Periodic minorants for the fluxonium potential 0.5φ² + 2 cos φ

A Josephson junction shunted by an inductor, at half a flux quantum, has H = 4n² + V in units of its charging energy, with V = 0.5φ² + 2 cos φ. Here n = −i d/dφ, and φ runs over the whole line. Bound the two lowest levels, E₀ and E₁.

Bounds, including those on π² and E₁ − E₀, are rounded outwards (lower ones down, upper ones up). Gaps come from the printed numbers.

Replacing the cosine by −2 leaves an oscillator of frequency √8, so E₀ ≥ −0.59 and E₁ ≥ 2.24. To do better, take a whole number M, put z = cos(φ/M), and keep the first J of the positive terms in φ² = M²[2(1 − z) + (1/3)(1 − z)² + (4/45)(1 − z)³ + …], for |φ| ≤ πM. Neumann cuts at ±πM only lower the levels, so in each parity the lesser of the inner level and the least V outside is a lower bound. With M = 2, V > 17.6 outside, as π² > 9.8, and J = 1 gives V ≥ 4z² − 4z + 2 inside. The inner problem's lowest even and odd states ψ have the sign of a factor G, so μₜ = ∫zᵗGψ dφ are moments of a positive measure (Handy and Bessis). Write (H − E)Gh(z) = GR, with primes for d/dz. Then ∫GRψ dφ = 0 is their recursion.
For E₀, with G = 1 and μ₀ = 1:
  R = (z² − 1)h″ + zh′ + (4z² − 4z + 2 − E)h
  4μₜ₊₂ − 4μₜ₊₁ + [(t² + 2) − E]μₜ − t(t − 1)μₜ₋₂ = 0
  μ₂ = −0.5 + 0.25E + μ₁
  μ₃ = −0.5 + 0.25E + 0.25μ₁ + 0.25Eμ₁
  μ₄ = (12 − 4E + E² − 20μ₁ + 8Eμ₁)/16
At E = 1.9,
  h = −z⁴ − 100z³ + 270z + 230
  h′ = −4z³ − 300z² + 270
  h″ = −12z² − 600z
  R = −4z⁶ − 396z⁵ + 383.9z⁴ + 170z³ − 148z² − 23z + 23
R is positive for −1 < z < 1. As h > 0 too, the local energy E + R/h exceeds E, and E₀ > 1.9 (Barta).
For E₁, with G = sin(φ/4) and μ₀ = 1:
  R = (z² − 1)h″ + (2z + 1)h′ + (4z² − 4z + 2.25 − E)h
  4μₜ₊₂ − 4μₜ₊₁ + [0.25(4t² + 4t + 9) − E]μₜ + tμₜ₋₁ − t(t − 1)μₜ₋₂ = 0
  μ₂ = (−9 + 4E + 16μ₁)/16
  μ₃ = (−13 + 4E − μ₁ + 4Eμ₁)/16
  μ₄ = (217 − 104E + 16E² − 672μ₁ + 128Eμ₁)/256
At E = 3.1,
  h = −z⁴ − 4z³ + 3.1z² + 18.4z + 13.46
  h′ = −4z³ − 12z² + 6.2z + 18.4
  h″ = −12z² − 24z + 6.2
  R = −4z⁶ − 12z⁵ + 9.25z⁴ + 12.6z³ − 3.795z² − 2.48z + 0.759
R is positive for −1 < z < 1, with minimum 0.035 at z ≈ 0.347. Also h > 0, so E₁ > 3.1.

The table has the best bounds found for other M and J too, each with an exactly checked h. Diagonalization guides the choice of M, E and the highest moment, and the times leave out the lower orders run first. The gap is from E₀'s lower bound to its best upper bound, which is given below, relative to E₁ − E₀ ≈ 1.50.

M | J | highest moment in either parity | E₀ ≥ | E₁ ≥ | gap | seconds
2 | 1 | 8 | 1.96 | 3.14 | 0.13 | 0.1
2 | 2 | 12 | 2.111 | 3.51 | 0.029 | 0.2
3 | 1 | 12 | 2.076 | 3.44 | 0.053 | 0.2
3 | 3 | 16 | 2.1533 | 3.6471 | 0.0012 | 0.3
4 | 4 | 24 | 2.155019 | 3.65300 | 3.2×10⁻⁵ | 0.6
5 | 8 | 32 | 2.155067207 | 3.653193220 | 1.1×10⁻⁸ | 2

For M = 3 and J = 3 the potential is 7.6z³ + 2.7z² − 19.2z + 10.9. Moments up to z⁴, z⁸, z¹² and z¹⁶ give E₀ ≥ 1.35, 2.124, 2.1528 and 2.1533.

From above, a Gaussian of variance v, and φ times it, have the energies
  1/v + 0.5v + 2 exp(−0.5v)
  3/v + 1.5v + 2(1 − v) exp(−0.5v)

oscillator states of each parity | v | E₀ ≤ | E₁ ≤
1 | 2 | 2.236 | 3.77
4 | 1 | 2.1550771 | 3.653257
12 | 1 | 2.155067224 | 3.653193252
45 | 0.6 | 2.155067224 | 3.653193252

So the best bounds put the transition energy E₁ − E₀ in [1.498125996, 1.498126045].